Moment hierarchy for the spin-1/2 Heisenberg model on the bond-decorated Shastry–Sutherland lattice, J = (1, 1, 1)

Spins 1/2 sit on the infinite Shastry–Sutherland lattice with an extra site on every bond. Its 2D cell has 14 sites (A1 to A4, B1 to B8, C1, C2), and B6(0,−1) is B6 shifted by (0,−1) cells. Each cell's 20 bonds form three symmetry classes:
class 1, J₁ = 1: A1–B3, A1–B4, A2–B2, A2–B5, A3–B6(0,−1), A3–B8, A4–B1, A4–B7 (making three-site paths)
class 2, J₂ = 1: A1–B1, A1–B2, A2–B4(1,0), A2–B6, A3–B5, A3–B7, A4–B3(0,−1), A4–B8(−1,0) (making three-site paths)
class 3, J₃ = 1: A1–C1, A2–C2, A3–C1(1,−1), A4–C2 (making three-site paths)
H = Σ J Sᵢ·Sⱼ counts each bond once, with ħ = 1. Bound the ground-state energy per site, e.

Bounds and proved ranges are rounded outwards (lower ends down, upper ends up). Gaps and percentages come from the printed numbers.

Let c₁, c₂, c₃ be the means of ⟨S·S⟩ over each class. Then e = (4/7)c₁ + (4/7)c₂ + (2/7)c₃. Squares give a first bound. Their four-spin terms cancel by S×S = iS, and an unbonded pair is given its extreme S·S.
Let S be A1's spin, and L₁ the sum over B3, B4, L₂ the sum over B1, B2 and L₃ the spin of C1. For U = −3.5 S − 0.5 L₁ − 0.5 L₂ − 0.5 L₃ + iS×(L₁ + L₂ + L₃) and V = 1.8 + S·(L₁ + L₂ + L₃),
  0 ≤ U†·U + V² = 12.4275 + 12.1 S·L₁ + 12.1 S·L₂ + 12.1 S·L₃ + L₁² + 2L₁·L₂ + 2L₁·L₃ + L₂² + 2L₂·L₃ + L₃².
On average S·L₁ = 2c₁, S·L₂ = 2c₂, S·L₃ = c₃, L₁² ≤ 2, L₁·L₂ ≤ 1, L₁·L₃ ≤ 0.5, L₂² ≤ 2, L₂·L₃ ≤ 0.5 and L₃² = 0.75, so 24.2 c₁ + 24.2 c₂ + 12.1 c₃ ≥ −21.1775.
Multiplying by 0.02361 gives e ≥ −0.50001 + R, with the remainder R = 0.00007 c₁ + 0.00007 c₂ + 0.00004 c₃ (rounded away from zero). Since c₁ ≥ −3/4, c₂ ≥ −3/4 and c₃ ≥ −3/4, R ≥ −0.00014. So e ≥ −0.5002.

Any state bounds e from above. These repeat a unit along the given cell vectors, perhaps with commuting or disjoint gates on top, so that interval arithmetic can evaluate them on the infinite lattice.
optimized unit | repeated by | e ≤
14 unentangled spins | (1,0) (0,1) | −0.3571
14 spins with 20 commuting gates exp(−iθSᶻSᶻ), one a bond, in local axes | (1,0) (0,1) | −0.4731
two 14-site clusters | (1,0) (0,2) | −0.4533
two 14-site clusters joined by six 4-site gates | (1,0) (0,2) | −0.4807

The matrix ⟨P†Q⟩ over any list of operators is positive semidefinite in every state. A ground state averaged over symmetries keeps its energy, so entries can be equated under translations and 8 point operations, and many vanish or coincide by spin symmetries and time reversal. Optimizing over the remaining entries, or moments, is a semidefinite program, whose dual certificate is verified in interval arithmetic. Lists are centred on A1, B1 and C1, with 1 included, and reach is the sum of an operator's sites' distances from the centre, in bonds. For example, with A1, B3, B1 as sites 0 to 2, the matrix's real part, summed over components, includes
P \ Q | S₀ | S₁ | S₂ | iS₀×S₁ | iS₀×S₂
S₀ | 3/4 | c₁ | c₂ | −c₁ | −c₂
S₁ | c₁ | 3/4 | ⟨S₁·S₂⟩ | c₁ | 0
S₂ | c₂ | ⟨S₁·S₂⟩ | 3/4 | 0 | c₂
iS₀×S₁ | −c₁ | c₁ | 0 | 3/8 − (1/2)c₁ | (1/2)⟨S₁·S₂⟩
iS₀×S₂ | −c₂ | 0 | c₂ | (1/2)⟨S₁·S₂⟩ | 3/8 − (1/2)c₂

rung | operators added (how many at each centre) | moments | e ≥ | relative gap to −0.4807 | uncertified c₁, c₂, c₃ | seconds
1 | Sᵢ to reach 1 (6+3+3) | 11 | −1.0715 | 123% | −0.75, −0.75, −0.75 | <0.1
2 | Sᵢ to reach 4 (39+40+37) | 155 | −1.0715 | 123% | −0.75, −0.75, −0.75 | <0.1
3 | Sᵢ·Sⱼ on bonds to reach 3 (10+10+10) | 191 | −0.6942 | 44% | −0.49, −0.49, −0.49 | <0.1
4 | Sᵢ×Sⱼ on bonds to reach 5 (30+18+18) | 419 | −0.5274 | 9.7% | −0.37, −0.37, −0.37 | 0.1
5 | rank-2 SᵢSⱼ on bonds to reach 3 (10+10+10) | 419 | −0.5274 | 9.7% | −0.37, −0.37, −0.37 | 0.1
6 | products of spins two steps apart to reach 2 (45+27+27) | 919 | −0.4912 | 2.2% | −0.34, −0.34, −0.34 | 0.5
7 | three-spin products to reach 2 (40+4+4) | 1308 | −0.4883 | 1.6% | −0.34, −0.34, −0.34 | 1
8 | Sᵢ to reach 5 (71+53+49); Sᵢ×Sⱼ on bonds to reach 7 (44+45+40); three-spin products to reach 5 (60+84+84) | 4444 | −0.4864 | 1.2% | −0.34, −0.34, −0.34 | 38
Rank 2 is the symmetric traceless part of the tensor product, and pairs two steps apart get all three products. Three-spin products live on connected triples, as Sᵢ(Sⱼ·Sₖ) and Sᵢ·(Sⱼ×Sₖ). The levels of a five-arm star require 2c₁ + 2c₂ + c₃ ≥ −1.75, but rungs 1, 2, 3, 4 and 5 have −3.75, −3.75, −2.45, −1.85 and −1.85. Rung 6 has −1.70.

Starting from rung 7's −0.4883, each group of operators is either dropped or extended by one shell, and the extensions' gains were used to choose rung 8:
operators | e ≥ if dropped | next reach (how many) | moments | e ≥ if extended
Sᵢ | −0.4944 | 5 (71+53+49) | 1921 | −0.4883
Sᵢ·Sⱼ on bonds | −0.4884 | 5 (30+18+18) | 1507 | −0.4883
Sᵢ×Sⱼ on bonds | −0.4977 | 7 (44+45+40) | 1852 | −0.4879
rank-2 SᵢSⱼ on bonds | −0.4883 | 5 (30+18+18) | 1507 | −0.4883
products of spins two steps apart | −0.4903 | 4 (114+90+93) | 2601 | −0.4880
three-spin products | −0.4912 | 3 (60+36+36) | 1600 | −0.4870
Dropping Sᵢ×Sⱼ on bonds costs most, 0.0094 or 124% of that rung's gap. Of the extensions that were run, that of three-spin products gains most, 0.0013 or 17% of that rung's gap. Adding Sᵢ·Sⱼ on bonds gained 0.3773 at first, but only 0.0001 of that is lost by dropping them now.

Rung 8 raises the −0.5002 worked out above to −0.4864, with a separate certificate that isn't printed. So −0.4864 ≤ e ≤ −0.4807, which is 0.1236 to 0.1293 below the unentangled state's −0.3571. Quantum Monte Carlo on 896 sites at temperature 1/40 gives an uncertified −0.4821 ± 0.0001, 75% of the way from the lower bound to the upper. Minimizing and maximizing a mean under rung 7 and e ≤ −0.4807 bounds it too.
symmetry-averaged mean | rung 8, uncertified | best trial state | proved range
c₁ | −0.340 | −0.336 | −0.401 to −0.274
c₂ | −0.340 | −0.336 | −0.401 to −0.274
c₃ | −0.341 | −0.337 | −0.414 to −0.251
S·S on A1–A2 (2 steps) | 0.166 | not run | 0.095 to 0.209
S·S on A1–A3(−1,1) (2 steps) | 0.167 | not run | 0.051 to 0.225
S·S on A1–C2 (3 steps) | −0.181 | not run | −0.288 to −0.047
S·S on A1–B6(−1,0) (3 steps) | −0.181 | not run | not run
S·S on A1–A3(−1,0) (4 steps) | 0.141 | not run | not run

At other values of J₂, rung 7 and a state with commuting gates, its repeating unit and angles chosen afresh for each row, give these bounds, beside the rung's uncertified means:
J₂ | e ≥ | e ≤ | relative gap | c₁ | c₂ | c₃ | S·S on A1–A2
0.25 | −0.3726 | −0.3618 | 3.0% | −0.43 | −0.18 | −0.36 | 0.12
0.5 | −0.4034 | −0.3914 | 3.1% | −0.40 | −0.25 | −0.36 | 0.15
0.75 | −0.4424 | −0.4288 | 3.2% | −0.37 | −0.30 | −0.36 | 0.16
1.25 | −0.5397 | −0.5230 | 3.2% | −0.31 | −0.38 | −0.32 | 0.17
1.5 | −0.5951 | −0.5771 | 3.1% | −0.29 | −0.40 | −0.31 | 0.16
2 | −0.7149 | −0.6943 | 3.0% | −0.25 | −0.43 | −0.27 | 0.15